Weighted cluster bounds for the spinless t–V model on a two-dimensional net with hexagons, 8-rings and five sites per cell at n = 1/2

Spinless fermions move on an infinite two-dimensional lattice with sites A, B, C, D and E in each cell. Each cell's bonds, with the far end's cell offset in brackets, are of three types:
  α: A–D, B–D, C–D(0,1), E–D(0,1)
  β: A–E, B–C
  γ: D–D(1,1)
Coordination numbers are 2 for A, B, C and E, and 6 for D.

  H = Σ_bonds [−t T_ij + V q_i q_j],

with T_ij = c†_i c_j + h.c. and q_i = n_i − ½. Here t = 1 and V = 1. There are n = 1/2 fermions per site, or 5/2 per cell, and e is the ground-state energy per site. How well do clusters of 2 to 14 sites bound e from below?

Bounds are rounded outwards (lower ones down, upper ones up). Unless stated otherwise, gaps and percentages come from the printed numbers.

Single bonds. First write H as a sum of two-site operators h.
  α, 4 per cell (1 = A, 2 = D): h = −T_12 + q_1 q_2. With N = 0 to 2 fermions the lowest levels are 0.25, −1.25 and 0.25.
  β, 2 per cell (1 = A, 2 = E): the same h as α.
  γ, 1 per cell (1 = D, 2 = D): the same h as α.
The minima add, so e ≥ [4 × (−1.25) + 2 × (−1.25) − 1.25]/5 = −1.7500.

Upper bounds come from trial states. Uncorrelated sites, filled at random, have energy 0. A Hartree–Fock state in a doubled cell (densities that differ by up to 0.29 on equivalent sites) gives e ≤ −0.8243. Separate strips holding 13/14 of the bonds, in matrix-product states of bond dimension 120, give e ≤ −0.8211. A gap is the distance from a lower bound to −0.8243, relative to the energy 0.8243 gained over the uncorrelated sites.

Anderson's clusters. Averaging a ground state over the lattice's symmetries keeps its energy and gives equivalent terms equal means. The equivalent sites are A ~ B ~ C ~ E. So if a cluster operator h has the same total coefficient, for each type of term, as one cell of H, then 5e = ⟨h⟩, which is at least the lowest level λ of h over all sectors of particle number. Particle–hole symmetry makes a chemical potential unnecessary. A cluster's means refer to the lowest state of h, or to a mixture if there are several. Several clusters (I, II, …) may share h, and then their λ add. In equal sharing, each of them counts once for every symmetric copy that it has per cell. The table gives the lower bound on e when each total is shared equally, and when the shares are optimized. Sites are named by position, so B10 is site B of cell (1,0).
row | sites | shape | bonds | largest sector | equal weights | optimized | gap | seconds
(a) | A00 D00 E00; A00 D00 D11 | path; path | 1α 1β; 1α 1γ | 3 | −1.2749 | −1.1969 | 45% | <0.1
(b) | A00 D00 E00 D11 | path | 1α 1β 1γ | 6 | −1.1969 | −1.1969 | 45% | <0.1
(c) | A00 B00 C00 D00 D11 | tree | 2α 1β 1γ | 10 | −1.1242 | −1.0712 | 30% | <0.1
(d) | A00 D00 E00 D01 D11 | path | 2α 1β 1γ | 10 | −1.1406 | −1.1311 | 37% | <0.1
(e) | A00 B00 C00 D00 E00 D11 | tree | 2α 2β 1γ | 20 | −1.0539 | −1.0539 | 28% | <0.1
(f) | A00 B00 C00 D00 E00 D01 D11 | 6-ring, one dangling site | 4α 2β 1γ | 35 | −1.0256 | −1.0091 | 22% | <0.1
(g) | A00 B00 C00 D00 E00 D01 A11 D11 | 6-ring, two dangling sites | 5α 2β 1γ | 70 | −1.0747 | −1.0091 | 22% | <0.1
(h) | A00 B00 C00 D00 E00 A01 D01 D12 | 6-ring, two dangling sites | 5α 2β 1γ | 70 | −0.9764 | −0.9554 | 16% | 0.1
(i) | A00 B00 C00 D00 E00 D01 A11 B11 D11 | 6-ring, three dangling sites | 6α 2β 1γ | 126 | −1.0240 | −1.0072 | 22% | 0.1
(j) | A00 B00 C00 D00 E00 A01 D01 E01 D12 | 6-ring, three dangling sites | 5α 3β 1γ | 126 | −1.0025 | −0.9532 | 16% | 0.2
(k) | A00 B00 C00 D00 E00 D01 A11 D11 E11 D12 | 6-ring, two 8-rings | 6α 3β 2γ | 252 | −1.0160 | −0.9795 | 19% | 0.2
(l) | D00 A10 B10 C10 D10 E10 A11 B11 D11 D22 | 6-ring, four dangling sites | 6α 2β 2γ | 252 | −0.9055 | −0.8837 | 7.2% | 0.2
(m) | A00 B00 C00 D00 E00 D01 A11 B11 C11 D11 E11 D12 | two 6-rings, four 8-rings | 8α 4β 2γ | 924 | −0.9751 | −0.9751 | 18% | 0.2
(n) | D00 A10 B10 C10 D10 E10 A11 B11 C11 D11 E11 D22 | 6-ring, six dangling sites | 6α 4β 2γ | 924 | −0.9331 | −0.8794 | 6.7% | 0.7
(o) | A00 B00 C00 D00 E00 A01 B01 D01 A11 B11 C11 D11 E11 D12 | two 6-rings, four 8-rings, two dangling sites | 10α 4β 2γ | 3432 | −0.9332 | −0.9113 | 11% | 3
(p) | D01 C10 A11 B11 C11 D11 E11 A12 B12 C12 D12 E12 D13 D23 | two 6-rings, three dangling sites | 9α 4β 2γ | 3432 | −0.9428 | −0.8723 | 5.8% | 3
With equal weights (g), (i), (j), (k), (m), (n), (o) and (p) each lose to some smaller cluster. Optimized, (l) with 10 sites beats every equal-weight row. At equal size, optimized (l) beats (k), (n) beats (m) and (p) beats (o) despite having fewer bonds.

Number the sites as listed, from 1. Row (a) has bonds α 12, β 13 in I and α 12, γ 23 in II. Its optimized weights round to
  h on I = −2.67 T_12 − 2 T_13 + 2.67 q_1 q_2 + 2 q_1 q_3.
  h on II = −1.33 T_12 − T_23 + 1.33 q_1 q_2 + q_2 q_3.
With 0, 1, 2, … fermions the lowest levels are about 1.17, −3.993, −3.993, 1.17 on I; 0.58, −1.991, −1.991, 0.58 on II. The proved minima give e ≥ [−3.9927 − 1.9914]/5 ≥ −1.1969.

Row (c) has bonds α 14 24, β 23, γ 45. Its optimized weights round to
  h = −1.13 T_14 − 2.87 T_24 − 2 T_23 − T_45 + 1.36 q_1 q_4 + 2.64 q_2 q_4 + 2 q_2 q_3 + q_4 q_5.
The levels are about 1.75, −4.15, −5.356, −5.356, −4.15, 1.75. The proved minimum gives e ≥ −5.3558/5 ≥ −1.0712.

Row (j) has bonds α 14 24 37 57 67, β 15 23 68, γ 79. In its certificate, h is the sum over rows of the coefficient times the average of the operators.
operators | equal share | mean at equal shares (uncertified) | optimized coefficient, rounded
T_ij on α bonds, total −4:
  T_14, T_24 | 2/5 | 0.63 | −0.82
  T_37, T_57 | 2/5 | 0.43 | −2.4
  T_67 | 1/5 | 0.31 | −0.78
T_ij on β bonds, total −2:
  T_15, T_23 | 2/3 | 0.69 | −1.89
  T_68 | 1/3 | 0.94 | −0.11
q_i q_j on α bonds, total 4:
  q_1 q_4, q_2 q_4 | 2/5 | −0.13 | 0.8
  q_3 q_7, q_5 q_7 | 2/5 | −0.07 | 2.34
  q_6 q_7 | 1/5 | −0.05 | 0.86
q_i q_j on β bonds, total 2:
  q_1 q_5, q_2 q_3 | 2/3 | −0.14 | 2.19
  q_6 q_8 | 1/3 | −0.23 | −0.19
The terms that leave no choice add −T_79 + q_7 q_9.
The levels are about 1.75, −2.05, −3.61, −4.766, −4.766, −4.766, −4.766, −3.61, −2.05, 1.75. The proved minimum gives e ≥ −4.7660/5 = −0.9532. Equal weights let ⟨T_14⟩ exceed ⟨T_67⟩ by 0.32, and the optimum brings both to about 0.43.

Reweighting (j) gains 0.0493, or 28% of its gap at equal weights. By the unrounded bounds of separate runs, reweighting only T_ij gives 92% of that gain and only q_i q_j gives 72%.

The gap 0.1289 of (j) splits among the terms of H by the difference of their uncertified means:
term | coefficient per site | mean in the bound | in the best trial state | part of the gap
T_ij on α bonds | −0.8 | 0.433 | 0.408 | 0.020
T_ij on β bonds | −0.4 | 0.824 | 0.809 | 0.006
T_ij on γ bonds | −0.2 | 0.597 | 0.252 | 0.069
q_i q_j on α bonds | 0.8 | −0.075 | −0.058 | 0.014
q_i q_j on β bonds | 0.4 | −0.186 | −0.176 | 0.004
q_i q_j on γ bonds | 0.2 | −0.117 | −0.036 | 0.016

Result: −0.8723 ≤ e ≤ −0.8243, a gap of 5.8%. The lower bound comes from row (p), by a separate certificate that is not shown.